How much charge puts FB¹³⁺'s 4fφ level at −50/9?

An electron in ℝ³ has H = −½Δ − λ(9/r_A + 5/r_B) in atomic units, with A and B fixed 1.2 apart. 4fφ is the lowest level with axial angular momentum 3. We enclose the coupling λ at which its energy is −50/9.

Bounds are rounded outwards (lower ones down, upper ones up), and the denominator ⟨P·WP⟩ is rounded down. Gaps come from the printed bounds.

Put ξ = (r_A+r_B)/1.2, η = (r_B−r_A)/1.2 and ψ = (x+iy)³e^(−2ξ)P(ξ,η), with AB along z. Times 2r_Ar_B, the equation becomes LP = λWP, with W = 16.8ξ + 4.8η ≥ 12 and
LP = −(ξ²−1)(P_ξξ − 4P_ξ) − 8ξ(P_ξ − 2P) − (1−η²)(P_ηη − 4P) + 8ηP_η.
L is symmetric for the weight [(ξ²−1)(1−η²)]³e^(−4ξ), under which ξ and η are independent, with ⟨ξ⟩ = 2141/940, ⟨ξ²⟩ = 2611/470, ⟨ξ³⟩ = 27311/1880, ⟨ξ⁴⟩ = 153161/3760, ⟨η²⟩ = 1/9, ⟨η⁴⟩ = 1/33, ⟨η⁶⟩ = 5/429 and ⟨η⁸⟩ = 7/1287.

λ is the lowest eigenvalue of this problem, and Temple's bound needs a floor ρ under the second. The values of 1/λ are the eigenvalues of the attraction relative to −½Δ + 50/9. For one charge Z they are (3/10)Z times 1/4 (once), 1/5, 1/6, …, from hydrogen's levels at m = 3. By Weyl's inequality, the sum's second is at most A's second plus B's first. So 1/λ₂ ≤ (27/10)(1/5) + (3/2)(1/4), and ρ = 200/183 will do. Adding the two top ones already gives λ ≥ 20/21.

L acts as
L(1) = 4 + 16ξ − 4η²,
L(η) = 12η + 16ξη − 4η³,
L(ξη²) = −2ξ − 4η² + 14ξη² + 20ξ²η² − 4ξη⁴,
L(ξ) = −4 − 4ξ + 20ξ² − 4ξη²,
so P = 7 + ξ + 5η + ξη² has LP = 24 + 106ξ + 60η + 20ξ² + 80ξη − 32η² + 10ξη² − 20η³ + 20ξ²η² − 4ξη⁴ and WP = 117.6ξ + 33.6η + 16.8ξ² + 88.8ξη + 24η² + 16.8ξ²η² + 4.8ξη³.
Then ⟨P·LP⟩/⟨P·WP⟩ ≈ 3920.17/3791.53, the mean, is between 1.0339 and 1.034, so λ ≤ 1.034. The residual f = LP − 1.03WP is
24 − 15.128ξ + 25.392η + 2.696ξ² − 11.464ξη − 56.72η² + 10ξη² − 20η³ + 2.696ξ²η² − 4.944ξη³ − 4ξη⁴.
Averaged over η, f² is about 416.51 − 573.13ξ + 319.95ξ² − 83.913ξ³ + 9.1039ξ⁴, and its exact coefficients give ⟨f²⟩ ≤ 40.4. The variance is at most ⟨f²/W⟩/⟨P·WP⟩, and W ≥ 12 puts that under 40.4/(12×3791.53) ≤ 0.000888. Temple's bound, mean − variance/(ρ − mean), is λ ≥ 1.0339 − 0.000888/(200/183 − 1.034) ≥ 1.018.

Goerisch's device recovers what W ≥ 12 wastes: for any polynomial w, ⟨f²/W⟩ ≤ 2⟨fw⟩ − ⟨Ww²⟩ + ⟨(f−Ww)²⟩/12. From 3.37 at w = 0, the best w of degrees (0,1) in ξ and η gives 2.11 (λ ≥ 1.0244), (1,2) gives 1.33 (λ ≥ 1.0279), (1,4) gives 1.17 (λ ≥ 1.0286), (2,6) gives 1.02 (λ ≥ 1.0293) and (4,8) gives 0.994 (λ ≥ 1.0294).

At w = 0, dropping any term but the 7 from 7 + ξ + 5η + ξη² leaves [0.91, 1.05] without 5η, [0.999, 1.035] without ξη² and [1.007, 1.035] without ξ.

Lehmann's method maximizes Temple's bound over all P of given degrees in ξ and η, still with ρ = 200/183. The small w has the same degrees as P, and the large w, which the gap refers to, one more in ξ and two more in η. Each row raises whichever degree turns out to help more.
degrees | λ ≥ (small w) | λ ≥ (large w) | λ ≤ | gap/λ | time
(0,0) | 0.869 | 0.982 | 1.046 | 6.2% | 2 ms
(0,1) | 0.981 | 1.015 | 1.036 | 2.0% | 3 ms
(1,1) | 1.0094 | 1.0248 | 1.0345 | 0.94% | 6 ms
(1,2) | 1.0302 | 1.0320 | 1.0332 | 0.12% | 10 ms
(1,3) | 1.03216 | 1.03269 | 1.03310 | 0.040% | 20 ms
(2,3) | 1.032866 | 1.032994 | 1.033073 | 0.0076% | 40 ms
(2,4) | 1.032997 | 1.033037 | 1.033071 | 0.0033% | 60 ms
(3,4) | 1.0330564 | 1.0330636 | 1.0330690 | 0.00052% | 0.1 s
(4,4) | 1.0330632 | 1.0330667 | 1.0330689 | 0.00021% | 0.2 s

By scaling, charges 9 and 5 at the distance 1.2λ have the energy (−50/9)/λ². By the virial theorem, distance times energy falls as they part, so FB¹³⁺ at 1.2 has 4fφ above (−50/9)/1.033066 ≥ −5.378.